Interstitial ordering on the pyrochlore lattice, with a hard core, V₅ and V₇

The infinite pyrochlore lattice has sites (0,0,0), (1,1,0), (1,0,1), (0,1,1), repeated with periods (2,2,0), (2,0,2) and (0,2,2), with metric R² = x² + y² + z². Each site has an occupation n = 0 or 1, and H = Σ V nᵢnⱼ, counting each pair once, with couplings labelled by symmetry class. No two particles may form a pair of class 1, 2, 3, 3′ or 4. The particles model guest atoms in the octahedral sites of a spinel framework, ignoring any lower symmetry of the host.

class | R² | example | pairs per site
1 | 2 | (0,0,0) to (1,1,0) | 3
2 | 6 | (0,0,0) to (2,−1,1) | 6
3 | 8 | (0,0,0) to (−2,2,0), no site at its midpoint | 3
3′ | 8 | (0,0,0) to (2,2,0), a site at its midpoint | 3
4 | 10 | (0,0,0) to (−3,1,0) | 6
5 | 14 | (0,0,0) to (3,2,1) | 12
7 | 18 | (0,0,0) to (4,1,1) | 6

Bound the least energy per site E₀ at each filling θ from 0 to close packing, for (V₅, V₇) = (4, 1).

With spatial averages θ = ⟨n⟩ and P = ⟨nᵢnⱼ⟩, the energy per site is E = 12V₅P₅ + 6V₇P₇. An inequality that holds in every state of a small cluster can be averaged over all the cluster's symmetry images. That makes it a linear constraint on these moments in any configuration, periodic or not. Below, a, b, c, … are the values on a cluster's sites, in order, and brackets give the classes of their pairs. Coexisting domains of two structures attain the chord between their points (θ, E). Kanamori's method proves a chord to be E₀ by writing E minus the chord as a sum of nonnegative terms.

For (4, 1), E = 48P₅ + 6P₇. A search of periodic cells suggests these structures, with moments (θ, P₅, P₇):
I: the empty lattice; (0, 0, 0); E = 0
II: particles only at (0,0,0), with periods (4,0,0), (0,4,0), (0,0,4) (16-site cell); (1/16, 0, 0); E = 0
III: particles only where 3x − z ≡ 0 mod 12 (24-site cell); (1/12, 1/72, 0); E = 2/3

Chord I–II is exact, as E = 48P₅ + 6P₇ ≥ 0.
On the 22-site cluster a (3,0,−1), b (2,1,−1), c (1,2,−1), d (3,−1,0), e (0,0,0), f (4,0,0), g (1,1,0), k (2,2,0), l (3,3,0), m (2,−1,1), o (1,0,1), p (0,1,1), r (4,1,1), s (3,2,1), t (2,3,1), u (1,−1,2), v (2,0,2), w (3,1,2), β (0,2,2), γ (4,2,2), ζ (1,3,2), η (3,0,3), add these lines, whose means follow the arrows:
  −(p + t + u + γ) − 2(a + b + c + d + f + g + k + m + o + r + s + v + w) → −30θ
  2(au + aγ + bu + bγ + cd + cf + cm + cr + cv + cw + dγ + fu) + ap + at + dp + ft + gγ + ku + mβ + mγ + oγ + ru + rζ + su → 36P₅
  dt + fp → 2P₇
  mt + pr − (uζ + βγ) → 0, in a further class 6, with R² = 16
  cu + cγ − (eη + lη) → 0, in a further class 7′, with R² = 18
Over 130 allowed states the least sum is −2, so L₁ = 1 − 15θ + 18P₅ + P₇ ≥ 0.
On the 25-site cluster a (2,1,−1), b (1,2,−1), c (0,0,0), d (1,1,0), e (2,2,0), f (3,3,0), g (2,−1,1), k (1,0,1), l (0,1,1), m (4,1,1), o (−1,2,1), p (3,2,1), r (2,3,1), s (1,4,1), t (1,−1,2), u (2,0,2), v (−1,1,2), w (3,1,2), β (0,2,2), γ (1,3,2), ζ (3,0,3), η (2,1,3), κ (1,2,3), ξ (0,3,3), π (1,1,4), add:
  −14(f + ζ + ξ) − 18(c + d + e + k + l + p + r + u + w + β + γ + η + κ) → −276θ
  18(cp + cr + cw + cγ + cη + cκ) + 14(dζ + dξ + eζ + eξ + fk + fl + fu + fβ + fη + fκ + kξ + lζ + pξ + rζ + uξ + wξ + βζ + γζ) → 360P₅
  7(aζ + bξ + fg + fo + tξ + vζ) + 6(cm + cs + cπ) → 60P₇
  14(cf + cζ + cξ) + 10(fζ + fξ + ζξ) − 6(ms + mπ + sπ) − 18(av + bt + go) → 0, in class 7′
Over 230 allowed states the least sum is −18, so L₂ = 3 − 46θ + 60P₅ + 10P₇ ≥ 0.
Chord II–III is not proved: E − (32θ − 109/52) = (11/26)L₁ + (29/52)L₂ + (90/13)P₅ ≥ 0 falls 5/52 short, at moments (7/104, 0, 1/104) for which no structure was found.
On a (1,1,0), b (2,2,0), c (1,0,1), d (0,1,1), e (3,2,1), f (2,3,1), g (2,0,2), k (3,1,2), l (0,2,2), m (1,3,2), o (2,1,3), p (1,2,3) [all pairs excluded], only one particle fits, so L₃ = 1 − 12θ ≥ 0.
Also 1/12 − θ = (1/12)L₃, so III is close-packed.

A linear program at fixed θ also bounds E₀, starting from the range that the one-site moment leaves each term alone (Fréchet's inequalities). The table gives its bound at the θ of II and III as larger clusters are admitted, and the worst gap there, relative to |E| = 2/3 of III.

θ | 1/16 | 1/12 | gap
each term alone (Fréchet) | 0 | 0 | 100%
plus L on ≤ 12 sites | 0 | 0 | 100%
plus L on ≤ 22 sites | 0 | 2/3 | 0
plus L on ≤ 25 sites | 0 | 2/3 | 0

The searches whose results were kept took 0.3 s, with candidate clusters and inequalities already listed.